Completing the square for a quartic single well

(a) A particle on the line has H = −d²/dx² + V with V = x⁴/4 + x (ħ²/2m = 1). E₀ is its lowest energy. Bound E₀ from below by factorizing H, and from above by a trial state.
(b) As in (a), with V = 2x⁴ + x.
(c) As in (a), with V = 4x⁴ + x.

Bounds are rounded outwards (lower ones down, upper ones up). Gaps, and the percentages by which bounds miss, come from the rounded numbers as printed.

(a) For real W(x), integrating ‖ψ′ + Wψ‖² by parts gives H = A†A + U, with A = d/dx + W and U = V + W′ − W². As A†A ≥ 0, E₀ ≥ inf U, and a number lies under U if the difference can be written with no negative term.

With W = ax², U = (1/4 − a²)x⁴ + (2a + 1)x, and inf U is largest near a = −0.500. For W = −x²/2,
  W′ = −x and W² = x⁴/4
  U = 0
so E₀ ≥ 0.

With W = kx² + bx + a, U = (1/4 − k²)x⁴ − 2bkx³ − (2ak + b²)x² + (−2ab + 2k + 1)x + b − a², and inf U is largest near a = 0.503, b = 0.524 and k = −0.297. For W = −3x²/10 + x/2 + 1/2,
  W′ = 1/2 − 3x/5 and W² = 9x⁴/100 − 3x³/10 − x²/20 + x/2 + 1/4
  U = 4x⁴/25 + 3x³/10 + x²/20 − x/10 + 1/4
  U − 9/40 = 4x⁴/25 + 3x³/10 + x²/20 − x/10 + 1/40 = (4/25)(x² + 15x/16 − 1/3)² + 77x²/4800 + 13/1800 ≥ 0
so E₀ ≥ 9/40 = 0.225.

Upper bound. The mean energy of any trial state is at least E₀. Take ψ = φ = e^(−(x + 1/2)²/2), so that ψ′/φ = −x − 1/2. Averaging over the normalized φ², x is Gaussian with mean −1/2 and variance 1/2, so ⟨x⟩ = −1/2, ⟨x²⟩ = 3/4 and ⟨x⁴⟩ = 25/16. Then
  kinetic = ⟨x² + x + 1/4⟩ = 3/4 − 1/2 + 1/4 = 1/2
  potential = ⟨x⁴/4 + x⟩ = 25/64 − 1/2 = −7/64
and E₀ ≤ 1/2 − 7/64 = 25/64 < 0.391.

A more flexible state does better. Take ψ = (1 + 3x/10)φ with φ = e^(−(x + 1)²/2), so that ψ′/φ = −3x²/10 − 13x/10 − 7/10. Averaging over the normalized φ², x is Gaussian with mean −1 and variance 1/2, so ⟨x⟩ = −1, ⟨x²⟩ = 3/2, ⟨x³⟩ = −5/2, ⟨x⁴⟩ = 19/4, ⟨x⁵⟩ = −39/4 and ⟨x⁶⟩ = 173/8. Then
  norm = ⟨9x²/100 + 3x/5 + 1⟩ = 27/200 − 3/5 + 1 = 107/200
  kinetic = ⟨9x⁴/100 + 39x³/50 + 211x²/100 + 91x/50 + 49/100⟩ = 171/400 − 39/20 + 633/200 − 91/50 + 49/100 = 5/16
  potential = ⟨9x⁶/400 + 3x⁵/20 + x⁴/4 + 9x³/100 + 3x²/5 + x⟩ = 1557/3200 − 117/80 + 19/16 − 9/40 + 9/10 − 1 = −363/3200
and E₀ ≤ (5/16 − 363/3200)/(107/200) = 637/1712 < 0.373.

So 0.225 ≤ E₀ ≤ 0.373, a gap of 13% of the zero-point energy (1.10). Numerically (uncertified) E₀ ≈ 0.3541. On the same scale the lower bounds 0.000 and 0.225 miss it by 32% and 12%, and the upper bounds 0.391 and 0.373 by 3.4% and 1.7%. In the numerical state, and for the last W, ⟨A†A⟩ makes up 28% of E₀ − 9/40 and ⟨U − 9/40⟩ the other 72%.

(b) With W = ax, U = 2x⁴ − a²x² + x + a, and inf U is largest near a = 1.07. For W = x,
  W′ = 1 and W² = x²
  U = 2x⁴ − x² + x + 1
  U − 1/4 = 2x⁴ − x² + x + 3/4 = 2(x² − 1/2)² + (x + 1/2)² ≥ 0
so E₀ ≥ 1/4 = 0.25.

With W = bx + a, U = 2x⁴ − b²x² + (1 − 2ab)x + b − a², and inf U is largest near a = 0.373 and b = 1.34. For W = 4x/3 + 1/3,
  W′ = 4/3 and W² = 16x²/9 + 8x/9 + 1/9
  U = 2x⁴ − 16x²/9 + x/9 + 11/9
  U − 7/10 = 2x⁴ − 16x²/9 + x/9 + 47/90 = 2(x² − 1/2)² + (2/9)(x + 1/4)² + 1/120 ≥ 0
so E₀ ≥ 7/10 = 0.7.

Upper bound. Take ψ = φ = e^(−(x + 1/6)²), so that ψ′/φ = −2x − 1/3. Averaging over the normalized φ², x is Gaussian with mean −1/6 and variance 1/4, so ⟨x⟩ = −1/6, ⟨x²⟩ = 5/18 and ⟨x⁴⟩ = 149/648. Then
  kinetic = ⟨4x² + 4x/3 + 1/9⟩ = 10/9 − 2/9 + 1/9 = 1
  potential = ⟨2x⁴ + x⟩ = 149/324 − 1/6 = 95/324
and E₀ ≤ 1 + 95/324 = 419/324 < 1.294.

So 0.700 ≤ E₀ ≤ 1.294, a gap of 36% of the zero-point energy (1.63). Numerically (uncertified) E₀ ≈ 1.2536. On the same scale the lower bounds 0.250 and 0.700 miss it by 62% and 34%, and the upper by 2.5%. In the numerical state, and for the last W, ⟨A†A⟩ makes up 17% of E₀ − 7/10 and ⟨U − 7/10⟩ the other 83%.

(c) With W = ax, U = 4x⁴ − a²x² + x + a, and inf U is largest near a = 1.41. For W = x,
  W′ = 1 and W² = x²
  U = 4x⁴ − x² + x + 1
  U − 1/2 = 4x⁴ − x² + x + 1/2 = (x + 1/2)²[4(x − 1/2)² + 1] ≥ 0
so E₀ ≥ 1/2 = 0.5.

With W = bx + a, U = 4x⁴ − b²x² + (1 − 2ab)x + b − a², and inf U is largest near a = 0.304 and b = 1.65. For W = 7x/4 + 1/4,
  W′ = 7/4 and W² = 49x²/16 + 7x/8 + 1/16
  U = 4x⁴ − 49x²/16 + x/8 + 27/16
  U − 1 = 4x⁴ − 49x²/16 + x/8 + 11/16 = 4(x² − 2/5)² + (11/80)(x + 5/11)² + 21/1100 ≥ 0
so E₀ ≥ 1.

Upper bound. Take ψ = φ = e^(−5(x + 1/8)²/4), so that ψ′/φ = −5x/2 − 5/16. Averaging over the normalized φ², x is Gaussian with mean −1/8 and variance 1/5, so ⟨x⟩ = −1/8, ⟨x²⟩ = 69/320 and ⟨x⁴⟩ = 14233/102400. Then
  kinetic = ⟨25x²/4 + 25x/16 + 25/256⟩ = 345/256 − 25/128 + 25/256 = 5/4
  potential = ⟨4x⁴ + x⟩ = 14233/25600 − 1/8 = 11033/25600
and E₀ ≤ 5/4 + 11033/25600 = 43033/25600 < 1.681.

So 1.000 ≤ E₀ ≤ 1.681, a gap of 35% of the zero-point energy (1.93). Numerically (uncertified) E₀ ≈ 1.6311. On the same scale the lower bounds 0.500 and 1.000 miss it by 59% and 33%, and the upper by 2.6%. In the numerical state, and for the last W, ⟨A†A⟩ makes up 13% of E₀ − 1 and ⟨U − 1⟩ the other 87%.